A sum of squares for the transverse-field Ising model on a star with five arms

Each site has a spin ½ with Pauli matrices X, Y, Z, and a string is a product of these. Enclose the lowest eigenvalue E₀ of
  (a) H = Z₁Z₂ + Z₁Z₃ + Z₁Z₄ + Z₁Z₅ + Z₁Z₆ − 2X₁ − 2X₂ − 2X₃ − 2X₄ − 2X₅ − 2X₆
  (b) H = −3Z₁Z₂ − 3Z₁Z₃ − 3Z₁Z₄ − 3Z₁Z₅ − 3Z₁Z₆ − X₁ − 2X₂ − 2X₃ − 2X₄ − 2X₅ − 2X₆

Bounds are rounded outwards (lower ones down, upper ones up). Unless stated otherwise, percentages come from the rounded numbers as printed.

(a) Giving each term its own lowest eigenvalue, E₀ ≥ −17. The aim is to write the energy as a constant plus squares A†A, whose means cannot be negative. H is unchanged by the site permutations (2 3 4 5 6) and (2 3). Average the ground state over the group that these generate, and write ≃ between operators that then have equal means. Then H ≃ 5Z₁Z₂ − 2X₁ − 10X₂. In A†A, two strings with real coefficients leave a cross term only if they commute, and a relative factor i reverses that. Take
  A₁ = 6 − 3Z₁Z₃ + Z₁Z₄ + 2Z₁Z₅ − 8X₁ + 3iY₁Z₂ + 4iZ₁Y₃ + 2iY₁Z₆
    A₁†A₁ = 143 − 36Z₁Z₃ + 12Z₁Z₄ + 24Z₁Z₅ − 96X₁ − 6Z₃Z₄ − 12Z₃Z₅ − 18X₁Z₂Z₃ − 24X₃ − 12X₁Z₃Z₆ + 4Z₄Z₅ + 6X₁Z₂Z₄ + 4X₁Z₄Z₆ + 12X₁Z₂Z₅ + 8X₁Z₅Z₆ + 48Z₁Z₂ − 64Y₁Y₃ + 32Z₁Z₆ + 12Z₂Z₆ ≃ 143 + 80Z₁Z₂ − 96X₁ − 2Z₂Z₃ − 24X₂ − 64Y₁Y₂
  A₂ = 3Z₁ + 9Z₃ − iY₁ − 8iY₃
    A₂†A₂ = 155 + 54Z₁Z₃ − 6X₁ − 144X₃ + 16Y₁Y₃ ≃ 155 + 54Z₁Z₂ − 6X₁ − 144X₂ + 16Y₁Y₂
Let W = A₁†A₁ + 4A₂†A₂, and compare it with the energy term by term:
operator | coefficient in W | in 60H
Z₁Z₂ | 80 + 4·54 = 296 | 300
X₁ | −96 + 4·(−6) = −120 | −120
X₂ | −24 + 4·(−144) = −600 | −600
Z₂Z₃ | −2 | 0
Y₁Y₂ | −64 + 4·16 = 0 | 0
1 | 143 + 4·155 = 763 | 0
So 60H ≃ W − 763 + 4Z₁Z₂ + 2Z₂Z₃. As ⟨W⟩ ≥ 0 and no string's mean exceeds 1 in size, E₀ ≥ (−763 − 4 − 2)/60 = −769/60 ≥ −12.8167.

For an upper bound, start from the state with X₁ = X₂ = X₃ = X₄ = X₅ = X₆ = 1. With c = cos θ and s = sin θ, U = exp(iθG/2) has U†PU = cP + i·sPG if P anticommutes with G. Apply U in turn for
  G = Y₁Z₃, c₁ = 24/25, s₁ = −7/25
  G = Z₁Y₆, c₂ = 24/25, s₂ = −7/25
  G = Z₁Y₂, c₃ = 24/25, s₃ = −7/25
  G = Z₁Y₅, c₄ = 24/25, s₄ = −7/25
Only products of the fixed strings have nonzero means in the starting state, so ⟨Z₁Z₂⟩ = s₃ = −7/25, ⟨Z₁Z₃⟩ = s₁ = −7/25, ⟨Z₁Z₄⟩ = 0, ⟨Z₁Z₅⟩ = s₄ = −7/25, ⟨Z₁Z₆⟩ = s₂ = −7/25, ⟨X₁⟩ = c₁c₂c₃c₄ = 331776/390625, ⟨X₂⟩ = c₃ = 24/25, ⟨X₃⟩ = c₁ = 24/25, ⟨X₄⟩ = 1, ⟨X₅⟩ = c₄ = 24/25, ⟨X₆⟩ = c₂ = 24/25. This gives ⟨H⟩ = −7/25 − 7/25 − 7/25 − 7/25 − 2·(331776/390625) − 2·(24/25) − 2·(24/25) − 2 − 2·(24/25) − 2·(24/25) ≤ −12.4986.

Hence −12.8167 ≤ E₀ ≤ −12.4986, a gap of 2.5% of the trial energy's depth below the spectrum's mean (at 0). Numerically (uncertified) E₀ ≈ −12.6524, so the lower bound has 52% of the slack. Of the unrounded lower bound's slack in the ground state, in shares rounded to add up, the squares in turn hold 37%, 11%, and the leftover terms 52%.

(b) Term by term, E₀ ≥ −26. Average as before. Then H ≃ −15Z₁Z₂ − X₁ − 10X₂. Take
  A₁ = Z₁Z₅ − X₁ − iY₁Z₅
    A₁†A₁ = 3 − 2X₁ − 2Z₁Z₅ ≃ 3 − 2X₁ − 2Z₁Z₂
  A₂ = 7Z₁ − 9Z₆ + 5iY₆
    A₂†A₂ = 155 − 126Z₁Z₆ − 90X₆ ≃ 155 − 126Z₁Z₂ − 90X₂
Let W = 9A₁†A₁ + 2A₂†A₂:
operator | in W | in 18H
Z₁Z₂ | 9·(−2) + 2·(−126) = −270 | −270
X₁ | 9·(−2) = −18 | −18
X₂ | 2·(−90) = −180 | −180
1 | 9·3 + 2·155 = 337 | 0
So 18H ≃ W − 337. As ⟨W⟩ ≥ 0, E₀ ≥ −337/18 ≥ −18.7223.

For an upper bound, take these blocks side by side (unnormalized, with Z = 1 on ↑):
  |↓↑⟩ + 3|↓↓⟩ on sites 1 and 4, with ⟨X₁⟩ = 0, ⟨Z₁⟩ = −1, ⟨X₄⟩ = 3/5, ⟨Z₁Z₄⟩ = 4/5
  |↑⟩ + 3|↓⟩ on site 2, with ⟨X₂⟩ = 3/5, ⟨Z₂⟩ = −4/5
  |↑⟩ + 3|↓⟩ on site 3, with ⟨X₃⟩ = 3/5, ⟨Z₃⟩ = −4/5
  |↑⟩ + 3|↓⟩ on site 5, with ⟨X₅⟩ = 3/5, ⟨Z₅⟩ = −4/5
  |↑⟩ + 3|↓⟩ on site 6, with ⟨X₆⟩ = 3/5, ⟨Z₆⟩ = −4/5
A term's mean is the product of its parts' means in the blocks. This gives ⟨H⟩ = −3·(−1)·(−4/5) − 3·(−1)·(−4/5) − 3·(4/5) − 3·(−1)·(−4/5) − 3·(−1)·(−4/5) − 2·(3/5) − 2·(3/5) − 2·(3/5) − 2·(3/5) − 2·(3/5) = −18.

Hence −18.7223 ≤ E₀ ≤ −18, a gap of 4.0% of the trial energy's depth below the spectrum's mean (at 0). Numerically E₀ ≈ −18.1256, so the lower bound has 83% of the slack. The squares hold 91%, 9%.